Bazley against Temple for masses 1.2, 1 and 10 and charges −3/4, −1 and 4

In the 3D continuum (ħ = 1), three particles with masses 1.2, 1 and 10 and charges −3/4, −1 and 4 have
H = 5p₁²/12 + p₂²/2 + p₃²/20 + 3/(4r₁₂) − 3/r₁₃ − 4/r₂₃.
E is the bottom of the spectrum at zero total momentum.

Final and intermediate bounds are rounded outwards (lower ones down, upper ones up), with the masses around a fixed centre rounded up. Gaps come from the printed bounds.

1. Bazley's projection. Since p₃² = (p₁ + p₂)² = −p₁²/5 + p₂²/6 + (5/6)(1.2p₁ + p₂)², the kinetic energy is at least that of masses 1.23 and 0.984 around a fixed centre. Without 3/(4r₁₂) the ground state is exp(−3.69r₁₃ − 3.936r₂₃), at −5.535 − 7.872 = −13.407, and the next level is 4.15125 higher. That alone gives E ≥ −13.407. The bare ground state has ⟨r₁₂⟩ = 3/7.38 + 3/7.872 − (3·3.69² + 7·3.69·3.936 + 3·3.936²)/(2·7.626³) ≤ 0.5746, so by Cauchy–Schwarz 3/(4r₁₂) is at least (3/4)/0.5746 times its projector. That lifts this one state and leaves the next level where it is.
E ≥ −13.407 + min((3/4)/0.5746, 4.15125) ≥ −12.102. It also shows that H's second level is at least −9.256.

2. Unscreened exponents. For ψ = exp(−3.21r₁₃ − 3.64r₂₃),
Hψ/ψ = −12.09586 − 0.004/r₁₃ + 0.004/r₂₃ + 3/(4r₁₂) − 1.16844·cos θ, with θ the angle at 3.
1/r₁₃ has mean and standard deviation 3.21, and 1/r₂₃ has 3.64; cos θ has mean 0 and variance 1/3. These are independent. Particle 2's cloud has the potential 1/r − (3.64 + 1/r)e^(−7.28r), and ⟨1/r₁₂²⟩ = ∫k dk/((1 + k²/41.2164)(1 + k²/52.9984))².
⟨1/r₁₂⟩ = 3.21·3.64·(3.21² + 3·3.21·3.64 + 3.64²)/6.85³ ≈ 2.13051
⟨1/r₁₂²⟩ = 2·11.6844²·23.5537/2.9455² − 8·11.6844⁴·ln(3.64/3.21)/2.9455³ ≈ 7.75279, so Var(1/r₁₂) ≈ 3.2137
⟨1/(r₁₂r₁₃)⟩ = 3.21²·3.64·10.49/6.85² ≈ 8.38505, so their covariance is about 1.5461
⟨1/(r₁₂r₂₃)⟩ = 3.64²·3.21·10.06/6.85² ≈ 9.11853, so their covariance is about 1.3635
⟨cos θ/r₁₂⟩ = 11.6844²/6.85³ ≈ 0.42476
H's mean is −12.09586 − 0.004·3.21 + 0.004·3.64 + (3/4)·2.13051, between −10.497 and −10.496, so E ≤ −10.496. Its variance, about (0.004·3.21)² + (0.004·3.64)² + 1.16844²/3 + (9/16)·3.2137 − 0.006·1.5461 + 0.006·1.3635 − 1.75266·0.42476, is at most 1.518.
Temple's inequality, mean − variance/(second level − mean), gives E ≥ −10.497 − 1.518/(10.496 − 9.256) ≥ −11.722.

3. Screened exponents. For ψ = exp(−2.9r₁₃ − 3.5r₂₃),
Hψ/ψ = −63973/6000 − 22/(75r₁₃) − 0.15/r₂₃ + 3/(4r₁₂) − 1.015·cos θ.
1/r₁₃ has mean and standard deviation 2.9, and 1/r₂₃ has 3.5.
⟨1/r₁₂⟩ = 2.9·3.5·(2.9² + 3·2.9·3.5 + 3.5²)/6.4³ ≈ 1.97894
⟨1/r₁₂²⟩ = 2·10.15²·20.66/3.84² − 8·10.15⁴·ln(3.5/2.9)/3.84³ ≈ 6.69539, so Var(1/r₁₂) ≈ 2.7792
⟨1/(r₁₂r₁₃)⟩ = 2.9²·3.5·9.9/6.4² ≈ 7.11442, so their covariance is about 1.3755
⟨1/(r₁₂r₂₃)⟩ = 3.5²·2.9·9.3/6.4² ≈ 8.06598, so their covariance is about 1.1397
⟨cos θ/r₁₂⟩ = 10.15²/6.4³ ≈ 0.39300
H's mean is −63973/6000 − (22/75)·2.9 − 0.15·3.5 + (3/4)·1.97894, between −10.554 and −10.553, so E ≤ −10.553. Its variance, about ((22/75)·2.9)² + (0.15·3.5)² + 1.015²/3 + (9/16)·2.7792 − 0.44·1.3755 − 0.225·1.1397 − 1.5225·0.39300, is at most 1.446.
Temple's inequality gives E ≥ −10.554 − 1.446/(10.553 − 9.256) ≥ −11.669.

4. Retuned exponents, aimed at Temple's bound. For ψ = exp(−3.06r₁₃ − 3.56r₂₃),
Hψ/ψ = −11.34016 − 0.144/r₁₃ − 0.084/r₂₃ + 3/(4r₁₂) − 1.08936·cos θ.
1/r₁₃ has mean and standard deviation 3.06, and 1/r₂₃ has 3.56.
⟨1/r₁₂⟩ = 3.06·3.56·(3.06² + 3·3.06·3.56 + 3.56²)/6.62³ ≈ 2.05460
⟨1/r₁₂²⟩ = 2·10.8936²·22.0372/3.31² − 8·10.8936⁴·ln(3.56/3.06)/3.31³ ≈ 7.21273, so Var(1/r₁₂) ≈ 2.9913
⟨1/(r₁₂r₁₃)⟩ = 3.06²·3.56·10.18/6.62² ≈ 7.74327, so their covariance is about 1.4562
⟨1/(r₁₂r₂₃)⟩ = 3.56²·3.06·9.68/6.62² ≈ 8.56605, so their covariance is about 1.2517
⟨cos θ/r₁₂⟩ = 10.8936²/6.62³ ≈ 0.40904
H's mean is −11.34016 − 0.144·3.06 − 0.084·3.56 + (3/4)·2.05460, between −10.539 and −10.538, so E ≤ −10.538. Its variance, about (0.144·3.06)² + (0.084·3.56)² + 1.08936²/3 + (9/16)·2.9913 − 0.216·1.4562 − 0.126·1.2517 − 1.63404·0.40904, is at most 1.222.
Temple's inequality gives E ≥ −10.539 − 1.222/(10.538 − 9.256) ≥ −11.493.

Result: −11.493 ≤ E ≤ −10.553. Relative to the trial state's total binding, 10.553, the gaps are 27.0% (no repulsion), 14.7% (Bazley), 11.1% (Temple, unscreened exponents), 10.6% (Temple, screened exponents) and 8.9% (Temple, retuned exponents). A large basis gives −10.577 (uncertified), 0.916 above the lower bound and 0.024 below the upper. By Eckart's inequality, the ground state's weight in exp(−2.9r₁₃ − 3.5r₂₃) is at least (10.553 − 9.256)/(11.493 − 9.256) ≥ 0.57.

Second case. Three particles with masses 1.2, 1 and 10 and charges −1, −1 and 6 have
H = 5p₁²/12 + p₂²/2 + p₃²/20 + 1/r₁₂ − 6/r₁₃ − 6/r₂₃.

1. Bazley's projection. Since p₃² = (p₁ + p₂)² = p₁²/5 − p₂²/4 + (5/4)(0.8p₁ + p₂)², the kinetic energy is at least that of masses 1.18 and 1.03 around a fixed centre. Without 1/r₁₂ the ground state is exp(−7.08r₁₃ − 6.18r₂₃), at −21.24 − 18.54 = −39.78, and the next level is 13.905 higher. That alone gives E ≥ −39.78. The bare ground state has ⟨r₁₂⟩ = 3/14.16 + 3/12.36 − (3·7.08² + 7·7.08·6.18 + 3·6.18²)/(2·13.26³) ≤ 0.3321, so by Cauchy–Schwarz 1/r₁₂ is at least 1/0.3321 times its projector.
E ≥ −39.78 + min(1/0.3321, 13.905) ≥ −36.769. It also shows that H's second level is at least −25.875.

2. Unscreened exponents. For ψ = exp(−6.43r₁₃ − 5.45r₂₃),
Hψ/ψ = −21378397/600000 + 1/(750r₁₃) − 0.005/r₂₃ + 1/r₁₂ − 3.50435·cos θ, with θ the angle at 3.
1/r₁₃ has mean and standard deviation 6.43, and 1/r₂₃ has 5.45; cos θ has mean 0 and variance 1/3. These are independent. Particle 2's cloud has the potential 1/r − (5.45 + 1/r)e^(−10.9r), and ⟨1/r₁₂²⟩ = ∫k dk/((1 + k²/165.3796)(1 + k²/118.81))².
⟨1/r₁₂⟩ = 6.43·5.45·(6.43² + 3·6.43·5.45 + 5.45²)/11.88³ ≈ 3.68222
⟨1/r₁₂²⟩ = 2·35.0435²·71.0474/11.6424² − 8·35.0435⁴·ln(6.43/5.45)/11.6424³ ≈ 23.1717, so Var(1/r₁₂) ≈ 9.6130
⟨1/(r₁₂r₁₃)⟩ = 6.43²·5.45·17.33/11.88² ≈ 27.6684, so their covariance is about 3.9917
⟨1/(r₁₂r₂₃)⟩ = 5.45²·6.43·18.31/11.88² ≈ 24.7776, so their covariance is about 4.7095
⟨cos θ/r₁₂⟩ = 35.0435²/11.88³ ≈ 0.73243
H's mean is −21378397/600000 + (1/750)·6.43 − 0.005·5.45 + 3.68222, between −31.968 and −31.967, so E ≤ −31.967. Its variance, about ((1/750)·6.43)² + (0.005·5.45)² + 3.50435²/3 + 9.6130 + (1/375)·3.9917 − 0.01·4.7095 − 7.0087·0.73243, is at most 8.538.
Temple's inequality, mean − variance/(second level − mean), gives E ≥ −31.968 − 8.538/(31.967 − 25.875) ≥ −33.370.

3. Screened exponents. For ψ = exp(−6.2r₁₃ − 5r₂₃),
Hψ/ψ = −47533/1500 − 16/(75r₁₃) − 0.5/r₂₃ + 1/r₁₂ − 3.1·cos θ.
1/r₁₃ has mean and standard deviation 6.2, and 1/r₂₃ has 5.
⟨1/r₁₂⟩ = 6.2·5·(6.2² + 3·6.2·5 + 5²)/11.2³ ≈ 3.451878
⟨1/r₁₂²⟩ = 2·31²·63.44/13.44² − 8·31⁴·ln(6.2/5)/13.44³ ≈ 20.38244, so Var(1/r₁₂) ≈ 8.4670
⟨1/(r₁₂r₁₃)⟩ = 6.2²·5·16.2/11.2² ≈ 24.82175, so their covariance is about 3.4201
⟨1/(r₁₂r₂₃)⟩ = 5²·6.2·17.4/11.2² ≈ 21.50032, so their covariance is about 4.2409
⟨cos θ/r₁₂⟩ = 31²/11.2³ ≈ 0.68402
H's mean is −47533/1500 − (16/75)·6.2 − 0.5·5 + 3.451878, between −32.060 and −32.059, so E ≤ −32.059. Its variance, about ((16/75)·6.2)² + (0.5·5)² + 3.1²/3 + 8.4670 − (32/75)·3.4201 − 4.2409 − 6.2·0.68402, is at most 9.729.
Temple's inequality gives E ≥ −32.060 − 9.729/(32.059 − 25.875) ≥ −33.634.

4. Retuned exponents, aimed at Temple's bound. For ψ = exp(−6.3r₁₃ − 5.3r₂₃),
Hψ/ψ = −33.9715 − 0.12/r₁₃ − 0.17/r₂₃ + 1/r₁₂ − 3.339·cos θ.
1/r₁₃ has mean and standard deviation 6.3, and 1/r₂₃ has 5.3.
⟨1/r₁₂⟩ = 6.3·5.3·(6.3² + 3·6.3·5.3 + 5.3²)/11.6³ ≈ 3.592712
⟨1/r₁₂²⟩ = 2·33.39²·67.78/11.6² − 8·33.39⁴·ln(6.3/5.3)/11.6³ ≈ 22.06170, so Var(1/r₁₂) ≈ 9.1541
⟨1/(r₁₂r₁₃)⟩ = 6.3²·5.3·16.9/11.6² ≈ 26.41969, so their covariance is about 3.7856
⟨1/(r₁₂r₂₃)⟩ = 5.3²·6.3·17.9/11.6² ≈ 23.54124, so their covariance is about 4.4999
⟨cos θ/r₁₂⟩ = 33.39²/11.6³ ≈ 0.71426
H's mean is −33.9715 − 0.12·6.3 − 0.17·5.3 + 3.592712, between −32.036 and −32.035, so E ≤ −32.035. Its variance, about (0.12·6.3)² + (0.17·5.3)² + 3.339²/3 + 9.1541 − 0.24·3.7856 − 0.34·4.4999 − 6.678·0.71426, is at most 7.046.
Temple's inequality gives E ≥ −32.036 − 7.046/(32.035 − 25.875) ≥ −33.180.

Result: −33.180 ≤ E ≤ −32.059. Relative to the trial state's total binding, 32.059, the gaps are 24.1% (no repulsion), 14.7% (Bazley), 4.1% (Temple, unscreened exponents), 4.9% (Temple, screened exponents) and 3.5% (Temple, retuned exponents). A large basis gives −32.115 (uncertified). By Eckart's inequality, the ground state's weight in exp(−6.2r₁₃ − 5r₂₃) is at least (32.059 − 25.875)/(33.180 − 25.875) ≥ 0.84.